The hyperfine ground state of a metal ion with 16 nuclei

A spin 1, S₁, has H = Σ A S₁·I (model values, MHz) with 1 × ⁵¹V (I = 7/2, A = 50), 2 × ¹H (I = 1/2, A = 30), 6 × ³¹P (I = 1/2, A = 24), 1 × ¹⁹F (I = 1/2, A = 20), 2 × ³¹P (I = 1/2, A = 10), 1 × ¹⁴N (I = 1, A = −3), 2 × ¹⁹F (I = 1/2, A = −4) and 1 × ¹H (I = 1/2, A = −15). Bound the lowest energy E₀.

Bounds are rounded outwards (lower ones down, upper ones up), term by term in the sums for δ. Errors come from the printed bounds.

E₀ is at least the sum of the minima of H's parts, and for spins a ≤ b a dot product lies between −a(b+1) and ab. Nucleus by nucleus, E₀ ≥ −50×1×(7/2 + 1) − 2×30×(1/2)×(1 + 1) − 6×24×(1/2)×(1 + 1) − 20×(1/2)×(1 + 1) − 2×10×(1/2)×(1 + 1) − 3×1×1 − 2×4×1×(1/2) − 15×1×(1/2) = −483.5.

Call the groups' total spins S₂ to S₉. A star of bonds has no sign problem, so by Perron–Frobenius the ground state has each at its largest size, K = 7/2 for S₂, 2×1/2 = 1 for S₃, 6×1/2 = 3 for S₄, 1/2 for S₅, 2×1/2 = 1 for S₆, 1 for S₇, 2×1/2 = 1 for S₈ and 1/2 for S₉. Lieb–Mattis gives its total spin, S = |7/2 + 1 + 3 + 1/2 + 1 − 1 − 1 − 1/2 − 1| = 11/2. The collinear state gives E₀ ≤ −1×(50×7/2 + 30×1 + 24×3 + 20×1/2 + 10×1 + 3×1 + 4×1 + 15×1/2) = −311.5, and group by group E₀ ≥ −50×1×(7/2 + 1) − 30×1×(1 + 1) − 24×1×(3 + 1) − 20×(1/2)×(1 + 1) − 10×1×(1 + 1) − 3×1×1 − 4×1×1 − 15×1×(1/2) = −435.5.

Slice the couplings into nested layers, each with one coupling to a sum of spins S(…):
  20 S₁·S₂ ≥ −20×1×(7/2 + 1) = −90
  6 S₁·S(2,3) ≥ −6×1×(9/2 + 1) = −33
  4 S₁·S(2,3,4) ≥ −4×1×(15/2 + 1) = −34
  10 S₁·S(2,3,4,5) ≥ −10×1×(8 + 1) = −90
  10 S₁·S(2…6) ≥ −10×1×(9 + 1) = −100
  −3 S₁·S₇ ≥ −3×1×1 = −3
  −4 S₁·S₈ ≥ −4×1×1 = −4
  −15 S₁·S₉ ≥ −15×1×(1/2) = −7.5
So E₀ ≥ −361.5.

The negative couplings give at least −14.5, and the positive ones can be treated better. Split S₁ into 2 spins 1/2, and minimize each alone. For spin 1/2 and A > 0 the ground state has every group up and the central spin down, mixed with single flip-flops. Its energy is −ΣAK/2 − δ, where the secular equation reads δ = Σ A²K/(2ΣAK + 2δ − A). Here 2ΣAK = 594 and A²K = 50²×7/2 = 8750, 30²×1 = 900, 24²×3 = 1728, 20²×1/2 = 200, 10²×1 = 100. The right side falls with δ, so upper and lower bounds alternate, starting from half the largest A:
  δ ≤ 25 gives δ ≥ 8750/594 + 900/614 + 1728/620 + 200/624 + 100/634 ≥ 14.73 + 1.46 + 2.78 + 0.32 + 0.15 = 19.44
  δ ≥ 19.44 gives δ ≤ 8750/582.88 + 900/602.88 + 1728/608.88 + 200/612.88 + 100/622.88 ≤ 15.02 + 1.5 + 2.84 + 0.33 + 0.17 = 19.86
  δ ≤ 19.86 gives δ ≥ 8750/583.72 + 900/603.72 + 1728/609.72 + 200/613.72 + 100/623.72 ≥ 14.99 + 1.49 + 2.834 + 0.325 + 0.16 = 19.799
  δ ≥ 19.799 gives δ ≤ 8750/583.598 + 900/603.598 + 1728/609.598 + 200/613.598 + 100/623.598 ≤ 14.994 + 1.492 + 2.835 + 0.326 + 0.161 = 19.808
So E₀ ≥ −14.5 − 2×(594/4 + 19.808) = −351.116.

From above, couple spins of sizes a and b to c (a ⊗ b → c), step by step. In a coupled state Sᵢ acts as gᵢS(X) (projection theorem), with g = 1 at first. Joining X to Y adds the energy G times the product S(X)·S(Y), where G = Σ A gᵢgⱼ over the bonds between them:
  Align S(1,9) to 3/2: g = 1/3 for spin 1/2 and 2/3 for spin 1, inner bonds −15×0.5 = −7.5.
  Align S(2,3,4,5) to 8: g = 1/16 for spin 1/2, 1/8 for spin 1, 3/8 for spin 3 and 7/16 for spin 7/2.
  Align S(7,8) to 2: g = 1/2.
  S(1,9) with S(2,3,4,5), 3/2 ⊗ 8 → 13/2: product (48.75 − 3.75 − 72)/2 = −13.5, G = 50×(7/16)×(2/3) + 30×(1/8)×(2/3) + 24×(3/8)×(2/3) + 20×(1/16)×(2/3) = 287/12, energy −322.875; g scales by (3.75 − 13.5)/48.75 = −1/5 and 6/5.
  S(1…5,9) with S₆, 13/2 ⊗ 1 → 15/2: product (63.75 − 48.75 − 2)/2 = 6.5, G = 10×(−2/15) = −4/3, energy −26/3; g scales by (48.75 + 6.5)/63.75 = 13/15 and 2/15.
  S(1…6,9) with S(7,8), 15/2 ⊗ 2 → 11/2: product (35.75 − 63.75 − 6)/2 = −17, G = −3×(−26/225)×(1/2) − 4×(−26/225)×(1/2) = 91/225, energy −1547/225.
So E₀ ≤ −7.5 − 322.875 − 26/3 − 1547/225 < −345.91, with S = 11/2.

Diagonalizing 2085 states certifies −350.53 ≤ E₀ ≤ −350.52 MHz. Measured from the upper end, and relative to the 39.02 that it gains below the collinear state, the errors are 341% for nuclei, 218% for groups, 28% for layers, 1.5% for δ and 12% for the coupled state. At total Sᶻ = 11/2, ⟨Sᶻ⟩ ≈ −0.825 for S₁, 3.219 for S₂, 0.940 for S₃, 2.839 for S₄, 0.475 for S₅, 0.964 for S₆, −0.846 for S₇, −0.845 for S₈ and −0.421 for S₉.